Order of two Bloch levels at Γ in a tetragonal lattice with space group P4̄2c

A particle in the infinite continuum has H = −∇² + V, with

V = 0.1 C₁ − 0.3 C₂ − 0.1 C₃ − 0.2 C₄
C₁ = cos x + cos y
C₂ = cos x cos y
C₃ = cos x sin z − cos y sin z
C₄ = sin 2x sin y cos z − sin x sin 2y cos z

The coordinates are the phases bᵢ·r of the cell's reciprocal basis, so ∇² = ∂x² + ∂y² + 1.5∂z², with energies in units of ħ²b₁²/2m. Reciprocal vectors G = (h, j, l) have integer entries, and |G|² = h² + j² + 1.5l².

At Bloch vector k = (0, 0, 0), sector A is even under (x, y, z) → (−x, y, −z + π), and odd under (−y, −x, z + π). Sector B is even under (y, x, z + π), and odd under (−y, −x, z + π). Bound their lowest levels, E_A and E_B, and Δ = E_B − E_A.

Bounds are rounded outwards (lower ones down, upper ones up), and each term in a sum's upper bound is rounded up. Percentages, and bounds on Δ for this V, come from the printed numbers.

Term by term V ≥ −(0.1×2 + 0.3×1 + 0.1×2 + 0.2×2) = −1.1, and subdividing the cell proves V ≥ v = −0.501.

Sector A has symmetrized waves of kinetic energy 1, 1.5, 2.5, …, of which nine are needed.

function | kinetic energy t | mean square
f₁ = cos x − cos y | 1 | 1
f₂ = sin z | 1.5 | 1/2
f₃ = sin x sin y cos z | 3.5 | 1/8
f₄ = cos x cos y sin z | 3.5 | 1/8
f₅ = cos 2x − cos 2y | 4 | 1
f₆ = cos 2x cos y − cos x cos 2y | 5 | 1/2
f₇ = cos 2x sin z + cos 2y sin z | 5.5 | 1/2
f₈ = sin 2x sin 2y cos z | 9.5 | 1/8
f₉ = sin 3x sin y cos z + sin x sin 3y cos z | 11.5 | 1/4

C₁f₁ = (1/2) f₅
C₂f₁ = −(1/2) f₁ + (1/2) f₆
C₃f₁ = f₂ − 2 f₄ + (1/2) f₇
C₄f₁ = f₃ − f₈ + (1/2) f₉
Vf₁ = 0.15 f₁ − 0.1 f₂ − 0.2 f₃ + 0.2 f₄ + 0.05 f₅ − 0.15 f₆ − 0.05 f₇ + 0.2 f₈ − 0.1 f₉

So f₁ has energy θ = 1 + 0.15 = 1.15, and squared couplings (after normalization) w₂ = 0.1²/2 = 0.005, w₃ = 0.2²/8 = 0.005, w₄ = 0.2²/8 = 0.005, w₅ = 0.05² = 0.0025, w₆ = 0.15²/2 = 0.01125, w₇ = 0.05²/2 = 0.00125, w₈ = 0.2²/8 = 0.005 and w₉ = 0.1²/4 = 0.0025. W = V − v is nonnegative with mean 0.651 in f₁, so Cauchy–Schwarz gives W ≥ |Wf₁⟩⟨Wf₁|/⟨f₁, Wf₁⟩ (Aronszajn). This rank-one term lifts the lowest level of −∇² + v from 0.499 to at least E, for any E between that and the next level, 0.999, at which Σ w/(t + v − E) ≤ 0.651²/(E − 0.499) − 0.651. At E = 0.97 the left side is 0.005/0.029 + 0.01/2.029 + 0.0025/2.529 + 0.01125/3.529 + 0.00125/4.029 + 0.005/8.029 + 0.0025/10.029 ≤ 0.173 + 0.005 + 0.001 + 0.004 + 0.001 + 0.001 + 0.001 = 0.186 and the right is at least 0.248, so E_A ≥ 0.97. V averages 0 in f₂, so f₁ + u f₂ has energy (1.15 − 0.1 u + 0.75 u²)/(1 + 0.5 u²), and u = 0.27 gives E_A ≤ 1.14.

Sector B starts at t = 1, 2, 2.5, …, of which twelve are needed.

function | t | mean square
g₁ = sin x + sin y | 1 | 1
g₂ = sin(x + y) | 2 | 1/2
g₃ = sin(x − y) sin z | 3.5 | 1/4
g₄ = sin(x − y) cos z | 3.5 | 1/4
g₅ = sin 2x + sin 2y | 4 | 1
g₆ = sin(2x + y) + sin(x + 2y) | 5 | 1
g₇ = sin(2x − y) − sin(x − 2y) | 5 | 1
g₈ = sin 2x sin z − sin 2y sin z | 5.5 | 1/2
g₉ = sin 2x cos z − sin 2y cos z | 5.5 | 1/2
g₁₀ = sin(2x − 2y) cos z | 9.5 | 1/4
g₁₁ = sin(3x + y) cos z − sin(x + 3y) cos z | 11.5 | 1/2
g₁₂ = sin(3x − y) cos z + sin(x − 3y) cos z | 11.5 | 1/2

C₁g₁ = g₂ + (1/2) g₅
C₂g₁ = (1/4) g₆ + (1/4) g₇
C₃g₁ = −g₃ + (1/2) g₈
C₄g₁ = −(1/2) g₄ + (1/2) g₉ − (1/2) g₁₀ − (1/4) g₁₁ + (1/4) g₁₂
Vg₁ = 0.1 g₂ + 0.1 g₃ + 0.1 g₄ + 0.05 g₅ − 0.075 g₆ − 0.075 g₇ − 0.05 g₈ − 0.1 g₉ + 0.1 g₁₀ + 0.05 g₁₁ − 0.05 g₁₂

Here θ = 1, and w₂ = 0.1²/2 = 0.005, w₃ = 0.1²/4 = 0.0025, w₄ = 0.1²/4 = 0.0025, w₅ = 0.05² = 0.0025, w₆ = 0.075² = 0.005625, w₇ = 0.075² = 0.005625, w₈ = 0.05²/2 = 0.00125, w₉ = 0.1²/2 = 0.005, w₁₀ = 0.1²/4 = 0.0025, w₁₁ = 0.05²/2 = 0.00125 and w₁₂ = 0.05²/2 = 0.00125. Now W has mean 0.501, and E = 0.981 lies between 0.499 and 1.499. The sum is 0.005/0.518 + 0.005/2.018 + 0.0025/2.518 + 0.01125/3.518 + 0.00625/4.018 + 0.0025/8.018 + 0.0025/10.018 ≤ 0.0097 + 0.0025 + 0.0010 + 0.0032 + 0.0016 + 0.0004 + 0.0003 = 0.0187, against 0.501²/0.482 − 0.501 ≥ 0.0197, so E_B ≥ 0.981. V averages 0 in g₂, so g₁ + u g₂ has energy (1 + 0.1 u + u²)/(1 + 0.5 u²), and u = −0.1 gives E_B ≤ 0.996.

So far −0.159 ≤ Δ ≤ 0.026, which leaves the order open. Now let P project on a sector's n functions of least kinetic energy, listed above or not. Ritz's upper bound ignores the rest. Schur's lower bound keeps the couplings to them, but lowers V to −0.501 among them. Aronszajn's lowers W = V + 0.501 ≥ 0 to WP(PWP)⁻¹PW, and also bounds the second level, which Temple's inequality needs.

sector | n | Ritz (upper) | Schur | Aronszajn | Temple | (upper − best lower)/splitting | time
A | 1 | 1.15 | 0.96 | 0.97 | −0.85 | 127% | 4 ms
A | 3 | 1.1360 | 1.1270 | 1.1272 | 1.0543 | 6.2% | 4 ms
A | 7 | 1.1296 | 1.1284 | 1.1284 | 1.1064 | 0.85% | 4 ms
A | 16 | 1.12877 | 1.12850 | 1.12850 | 1.12157 | 0.19% | 5 ms
A | 39 | 1.12852066 | 1.12852019 | 1.12852019 | 1.12849675 | 0.00033% | 8 ms
B | 1 | 1.000 | 0.981 | 0.982 | 0.932 | 13% | 4 ms
B | 4 | 0.9951 | 0.9856 | 0.9859 | 0.9632 | 6.5% | 5 ms
B | 9 | 0.9890 | 0.9869 | 0.9869 | 0.9782 | 1.5% | 5 ms
B | 20 | 0.98772 | 0.98713 | 0.98713 | 0.98260 | 0.42% | 6 ms
B | 47 | 0.98717045 | 0.98716981 | 0.98716981 | 0.98715940 | 0.00045% | 12 ms

Hence −0.14135085 ≤ Δ ≤ −0.14134974, and B is lower. Among all the levels at this k (uncertified), E_A is band 5 and E_B is shared by bands 3 and 4.

First-order perturbation theory gives Δ = −0.15. Second order gives 1.15 − 0.005/0.5 − 0.01/2.5 − 0.0025/3 − 0.01125/4 − 0.00125/4.5 − 0.005/8.5 − 0.0025/10.5 ≈ 1.131250 for A, which is provably too high, by about 1.9% of |Δ|. For B it gives 1 − 0.005/1 − 0.005/2.5 − 0.0025/3 − 0.01125/4 − 0.00625/4.5 − 0.0025/8.5 − 0.0025/10.5 ≈ 0.987433, which is provably too high, by about 0.19% of |Δ|.

With λV in place of V, the two unrounded second-order sums predict Δ ≈ −0.15 λ + 0.006183 λ².

λ | predicted | certified Δ
−1 | 0.156 | [0.154, 0.155]
0.25 | −0.0371 | [−0.0371, −0.0370]
0.5 | −0.0735 | [−0.0732, −0.0731]
1 | −0.144 | [−0.142, −0.141]
2 | −0.275 | [−0.245, −0.244]
4 | −0.501 | [−0.158, −0.157]